Ground state of a quantum graph with one independent loop and eleven Dirichlet ends

The wires are AB, AC, BD, CE, CF, FG, GH, GI, GJ, HI, JK, JL, JM, LN, AO, BO, DO, DO, FO, GO, HO, IO, LO, NO, NO of length 1. On each, the Hamiltonian is −d²/dx². At an end marked O, ψ = 0. At the vertices A to N, ψ is continuous and its outgoing slopes add up to zero. Bound the lowest level λ₁.

Bounds are rounded outwards (lower ones down, upper ones up), and the tabulated energies are rounded up. Gaps come from the printed bounds.

The total length is 25, and cutting CE, JK or JM would isolate a part from O, so rearrangement onto an interval with one free end gives λ₁ ≥ π²/2500 ≥ 0.00394.

The torsion function w solves −w″ = 1. Its vertex values, named after the vertices, obey Σ(own − neighbour's)/ℓ = Σℓ/2, summed over a vertex's wires, of lengths ℓ:

6A − 2B − 2C = 3
−2A + 6B − 2D = 3
−2A + 6C − 2E − 2F = 3
−2B + 6D = 3
−2C + 2E = 1
−2C + 6F − 2G = 3
−2F + 10G − 2H − 2I − 2J = 5
−2G + 6H − 2I = 3
−2G − 2H + 6I = 3
−G + 4J − K − L − M = 2
−2J + 2K = 1
−2J + 6L − 2N = 3
−2J + 2M = 1
−2L + 6N = 3

So (A, B, C, D, E, F, G, H, I, J, K, L, M, N) = (940, 687, 1464, 452, 1687, 1096, 1155, 912, 912, 1740, 1963, 987, 1963, 552)/446.

wire | ℓ | w, with x from the first end | maximum | ∫w | ∫w²
AB | 1 | 470/223 − 15x/223 − x²/2 | 2.108 at A | 1.90732 | 3.6661
AC | 1 | 470/223 + 747x/446 − x²/2 | 3.283 at C | 2.77840 | 7.8359
BD | 1 | 687/446 − 6x/223 − x²/2 | 1.540 at B | 1.36024 | 1.8748
CE | 1 | 732/223 + x − x²/2 | 3.783 at E | 3.61584 | 13.0966
CF | 1 | 732/223 − 145x/446 − x²/2 | 3.283 at C | 2.95329 | 8.7800
FG | 1 | 548/223 + 141x/223 − x²/2 | 2.657 at x = 141/223 | 2.60688 | 6.7986
GH | 1 | 1155/446 − 10x/223 − x²/2 | 2.590 at G | 2.40060 | 5.7890
GI | 1 | 1155/446 − 10x/223 − x²/2 | 2.590 at G | 2.40060 | 5.7890
GJ | 1 | 1155/446 + 404x/223 − x²/2 | 3.901 at J | 3.32885 | 11.2260
HI | 1 | 456/223 + x/2 − x²/2 | 2.170 at x = 1/2 | 2.12818 | 4.5305
JK | 1 | 870/223 + x − x²/2 | 4.401 at K | 4.23468 | 17.9547
JL | 1 | 870/223 − 265x/223 − x²/2 | 3.901 at J | 3.14051 | 10.1017
JM | 1 | 870/223 + x − x²/2 | 4.401 at M | 4.23468 | 17.9547
LN | 1 | 987/446 − 106x/223 − x²/2 | 2.213 at L | 1.80867 | 3.3519
AO | 1 | 470/223 − 717x/446 − x²/2 | 2.108 at A | 1.13714 | 1.6647
BO | 1 | 687/446 − 232x/223 − x²/2 | 1.540 at B | 0.85351 | 0.9276
DO | 1 | 226/223 − 229x/446 − x²/2 | 1.013 at D | 0.59006 | 0.4352
DO | 1 | 226/223 − 229x/446 − x²/2 | 1.013 at D | 0.59006 | 0.4352
FO | 1 | 548/223 − 873x/446 − x²/2 | 2.457 at F | 1.31203 | 2.2261
GO | 1 | 1155/446 − 466x/223 − x²/2 | 2.590 at G | 1.37818 | 2.4596
HO | 1 | 456/223 − 689x/446 − x²/2 | 2.045 at H | 1.10575 | 1.5725
IO | 1 | 456/223 − 689x/446 − x²/2 | 2.045 at I | 1.10575 | 1.5725
LO | 1 | 987/446 − 382x/223 − x²/2 | 2.213 at L | 1.18984 | 1.8252
NO | 1 | 276/223 − 329x/446 − x²/2 | 1.238 at N | 0.70217 | 0.6221
NO | 1 | 276/223 − 329x/446 − x²/2 | 1.238 at N | 0.70217 | 0.6221

For a positive function, the least value of −w″/w is a lower bound (Barta), so λ₁ ≥ 1/max w ≥ 0.2272. As a trial state, w gives λ₁ ≤ ∫w/∫w² ≈ 49.565/133.11, at most 0.3724.

Grounding one more vertex (ψ = 0 there) gives a lowest level of at most λ₂. The new torsion function peaks at 4.314 for A, 4.375 for B, 4.181 for C, 4.395 for D, 4.288 for E, 87/22 for F, 28/9 for G, 3.939 for H, 3.939 for I, 7/2 for J, 3.647 for K, 3.689 for L, 3.647 for M and 4.104 for N. With G grounded it has A = 50/27, B = 13/9, C = 47/18, D = 53/54, E = 28/9, F = 37/27, H = 3/4, I = 3/4, J = 30/13, K = 73/26, L = 21/13, M = 73/26, N = 27/26 and peaks at E, so Barta gives λ₂ ≥ 0.321.

The energy of w is 49.565/133.11 ≈ 0.37236, and its variance is 25/133.11 − 0.37236² ≈ 0.0492. Temple's inequality needs λ₂ above that energy, so 0.321 is of no use with w. Each further step solves −v″ = w and replaces w by v. The table gives its energy and variance, and Temple's bound both with λ₂ ≥ 0.321 and with λ₂ ≥ 0.48, which an exact count of levels proves.

step | upper | variance | lower, with 0.321 | with 0.48 | smaller gap/upper | time so far
1 | 0.3724 | 0.0492 | no bound | no bound | – | <1 ms
2 | 0.3434 | 0.00235 | no bound | 0.3261 | 5.0% | 3 ms
3 | 0.3393 | 0.00047 | no bound | 0.3359 | 1.0% | 8 ms
4 | 0.33787 | 0.000181 | no bound | 0.3365 | 0.41% | 10 ms

With the bound on λ₂ at 1.42 times the last energy, this converges slowly. On a wire of length ℓ, a solution of energy k² is fixed by its end values, which allows an exact count. The number of levels below k² is Σ⌊kℓ/π⌋ plus the number of negative Gaussian pivots of the vertex matrix with diagonal Σ cot kℓ and off-diagonals −1/sin kℓ.

Here every kℓ is below π, so only the pivots count.

k | pivots, A to N | count
0.5802 | 4.58, 3.85, 3.71, 3.68, 0.622, 2.36, 6.22, 4.04, 2.66, 5.23, 0.889, 3.48, 0.090, 0.0068 | 0
0.5803 | 4.58, 3.85, 3.71, 3.68, 0.621, 2.36, 6.21, 4.04, 2.66, 5.23, 0.889, 3.48, 0.090, −0.024 | 1

The count alone gives 0.33663 ≤ λ₁ ≤ 0.33675.